The transverse-field Ising model on a Möbius ladder with 6 rungs, at Γ = 0.5

With Pauli matrices on 12 sites, H = C − Γ Σ Xᵢ and C = Σ J ZᵢZⱼ over 18 bonds:
J = −1 on the path 1–2–…–12, 1–7, 1–12, 2–8, 3–9, 4–10, 5–11, 6–12
Bound the lowest energy E₀.

Bounds are rounded outwards (lower ones down, upper ones up), and the values g(b) are rounded down before they are summed. Errors come from the printed bounds.

C is least, −18, in 2 configurations, such as all up. So −18 − 12×0.5 = −24 ≤ E₀ ≤ −18. Give each site half of its bonds' energy, of size at most ½Σ|J|. Xᵢ anticommutes with that, so E₀ ≥ −12×√(0.5² + 1.5²) ≥ −18.974.

No off-diagonal element is positive, so E₀ ≥ min Hψ/ψ over configurations, for any ψ > 0 (Barta). Take ψ = r^(C/2) with r = 0.521. If flipping site i raises C by 2bᵢ, then Hψ/ψ = Σ g(bᵢ) with g(b) = −b/2 − 0.5×0.521ᵇ, which is at least −1.571 at b = 3, −0.761 at 1, −0.46 at −1, −2.036 at −3. The worst configuration at each value of C:
C | configurations | down spins of the worst | Hψ/ψ
−18 | 2 | {} | 12g(3) ≥ −18.852
−12 | 24 | {1} | 8g(3) + 3g(1) + g(−3) ≥ −16.887
−10 | 54 | {1,2} | 6g(3) + 4g(1) + 2g(−1) ≥ −13.39
−8 | 120 | {1,2,7} | 5g(3) + 4g(1) + 3g(−1) ≥ −12.279
−6 | 264 | {1,6} | 6g(3) + 2g(1) + 2g(−1) + 2g(−3) ≥ −15.94
−4 | 456 | {1,2,6} | 4g(3) + 3g(1) + 4g(−1) + g(−3) ≥ −12.443
−2 | 714 | {1,2,6,8} | 3g(3) + 4g(1) + 3g(−1) + 2g(−3) ≥ −13.209
0 | 848 | {1,3,8} | 4g(3) + 2g(1) + 2g(−1) + 4g(−3) ≥ −16.87
2 | 672 | {1,3,4,8} | 2g(3) + 3g(1) + 4g(−1) + 3g(−3) ≥ −13.373
4 | 456 | {1,2,4,7,9} | g(3) + 4g(1) + 3g(−1) + 4g(−3) ≥ −14.139
6 | 306 | {1,3,6,8} | 2g(3) + 2g(1) + 2g(−1) + 6g(−3) ≥ −17.8
8 | 120 | {1,3,4,6,8} | g(3) + g(1) + 5g(−1) + 5g(−3) ≥ −14.812
10 | 24 | {1,3,4,6,8,10} | 2g(1) + 4g(−1) + 6g(−3) ≥ −15.578
12 | 24 | {1,3,5,8,10} | 2g(1) + 2g(−1) + 8g(−3) ≥ −18.73
14 | 12 | {1,3,5,6,8,10} | 4g(−1) + 8g(−3) ≥ −18.128
So Barta's bound is E₀ ≥ −18.852.

The eigenvector certifies −18.50176 ≤ E₀ ≤ −18.50175. It has mean X ≈ 0.17, and weight ≈ 0.92 on the 2 minima of C. Optimized Barta and Rayleigh bounds, with sizes counted after symmetry, and errors from that upper end relative to the 0.50175 that it gains below −18:
  log ψ ∝ C (1 parameter): −18.845 (68%) and −18.366 (27%)
  a weight per bond (2 parameters): −18.835 (66%) and −18.373 (26%)
  + ZᵢZⱼ at distance 2 (4 parameters): −18.545 (8.6%) and −18.480 (4.3%)
  + all ZᵢZⱼ (6 parameters): −18.520 (3.6%) and −18.491 (2.1%)
  + any function of each bᵢ (7 parameters): −18.5054 (0.73%) and −18.4994 (0.47%)
Minimizing ⟨H⟩ subject only to ⟨O†O⟩ ≥ 0 needs no enumeration. It gives −18.582 (16%; 19 moments) with O spanned by 1 and single Paulis, −18.582 (16%; 36 moments) with bond ZZ too and −18.5032 (0.29%; 199 moments, 0.5 s) with all bond strings.

The two simple lower bounds at other fields, each retuned:
Γ | anticommutation ≥ | r | Barta ≥ | E₀ ≤
0.25 | −18.25 | 0.412 | −18.21 | −18.12
1 | −21.64 | 0.652 | −21.33 | −20.02
3 | −40.25 | 0.8461 | −39.81 | −37.62
10 | −121.35 | 0.9508 | −121.15 | −120.45